Anisotropic chiral two-photon Rabi model with a Stark term: lowest level of a sector

A doublet (σz = ±1, σ₊ = σ₋† = |↑⟩⟨↓|) couples to untruncated oscillators a and b. In units of a's quantum,
H = a†a + b†b + 0.25σz + 0.5σz a†a + 0.4(a²σ₊ + a†²σ₋) + 0.25(b†²σ₊ + b²σ₋).
Enclose the lowest energy E among the states that H connects to |0,0,↓⟩ (no quanta in a, none in b).

Bounds are rounded outwards (lower ones down, upper ones up). Gaps, misses and percentage errors come from the printed numbers.

a²σ₊ annihilates |0,0,↓⟩, and b†²σ₊ and a†²σ₋ alternately generate |0,0,↓⟩, |0,2,↑⟩, |2,2,↓⟩, |2,4,↑⟩, |4,4,↓⟩, …. In this chain d(n) = ⟨n|H|n⟩ and β(n) = ⟨n−1|H|n⟩², counting sites from 0.
|2j,2j,↓⟩: d(2j) = 2j + 2j − 0.25 − 0.5(2j) = 3j − 0.25, β(2j) = 0.16(2j)(2j−1).
|2j,2j+2,↑⟩: d(2j+1) = 2j + (2j+2) + 0.25 + 0.5(2j) = 5j + 2.25, β(2j+1) = 0.0625(2j+2)(2j+1).
Thus d = −0.25, 2.25, 2.75, 7.25, 5.75, 12.25, 8.75, 17.25, … and β = 0, 0.125, 0.32, 0.75, 1.92, 1.875, 4.8, 3.5, ….

For any weight q > 0, a link can lower the energy by at most qψ(n)² + (β/q)ψ(n−1)², by a completed square. So H ≥ diag R, with R(n) = d(n) − q(n) − β(n+1)/q(n+1) and q(0) = 0. The weights q(2j) = 2j and q(2j+1) = 2j+2 give
R(2j) = 3j − 0.25 − 2j − 0.0625(2j+1) = 0.875j − 0.3125,
R(2j+1) = 5j + 2.25 − (2j+2) − 0.16(2j+1) = 2.68j + 0.09.
So R = −0.3125, 0.09, 0.5625, 2.77, 1.4375, … and E ≥ R(0) = −0.3125.

Now keep sites 0 to 3 exact. For the tail, q(2j) = 1.25(2j) and q(2j+1) = 1.25(2j+2) give
R(2j) = 3j − 0.25 − 1.25(2j) − 0.05(2j+1) = 0.4j − 0.3,
R(2j+1) = 5j + 2.25 − 1.25(2j+2) − 0.128(2j+1) = 2.244j − 0.378.
Beyond site 3, R(n) ≥ R(4) = 0.5 ≥ x = −0.3013, so there the pivots of H − x, eliminated inwards by p(n) = d(n) − x − β(n+1)/p(n+1), are at least q(n). From q(4) = 5, rounding down:
p(3): 7.5513 − 1.92/5 → 7.1673
p(2): 3.0513 − 0.75/7.1673 → 2.9466
p(1): 2.5513 − 0.32/2.9466 → 2.4427
p(0): 0.0513 − 0.125/2.4427 → 0.0001
All are positive, so E ≥ −0.3013. The state ψ = (200, −29, 6, −1) has Σψ² = 40878 and Σdψ² = −10000 + 1892.25 + 99 + 7.25 = −8001.5, and the links subtract 2(5800√0.125 + 174√0.32 + 6√0.75) ≥ 4308.4, so ⟨H⟩ ≤ (−8001.5 − 4308.4)/40878 ≤ −0.3011.

The coupling lowers the level by S = d(0) − E ≈ 0.0512. Each row is a separate certificate, whose pivots keep more digits than the worked ones.
last site kept | lower (pivots) | upper (chain cut there) | gap/S | time
1 | −0.3016 | −0.2990 | 0.051 | 3 ms
2 | −0.30122 | −0.30109 | 0.0025 | 4 ms
3 | −0.3011756 | −0.3011715 | 8.0e-5 | 3 ms
4 | −0.30117496 | −0.30117480 | 3.1e-6 | 3 ms
5 | −0.3011749001 | −0.3011748952 | 9.6e-8 | 3 ms

The bound −0.3125 misses by 22% of S, of which 79% is ⟨R⟩ − R(0) and 21% the dropped squares. Uncertified, ⟨a†a⟩ ≈ 0.00153, ⟨b†b⟩ ≈ 0.0426 and ⟨σz⟩ ≈ −0.959.

Second-order perturbation theory about site 0 gives −0.25 − 0.125/2.5 ≈ −0.3000000, which is too high by 2.3% of S. Fourth order adds (0.125/2.5²)(0.125/2.5 − 0.32/3) ≈ −0.0011333, and the sum, −0.3011333, is too high by 0.081% of S.

With the couplings scaled by λ, new round weights, and the miss and S taken from each row's upper bound:
λ | bound from the least R | E | its miss/S
0.25 | −0.25625 | [−0.25313, −0.25312] | 100%
0.5 | −0.2750 | [−0.2626, −0.2625] | 100%
1.5 | −0.4375 | [−0.3688, −0.3687] | 58%
2 | −0.5000 | [−0.4717, −0.4716] | 13%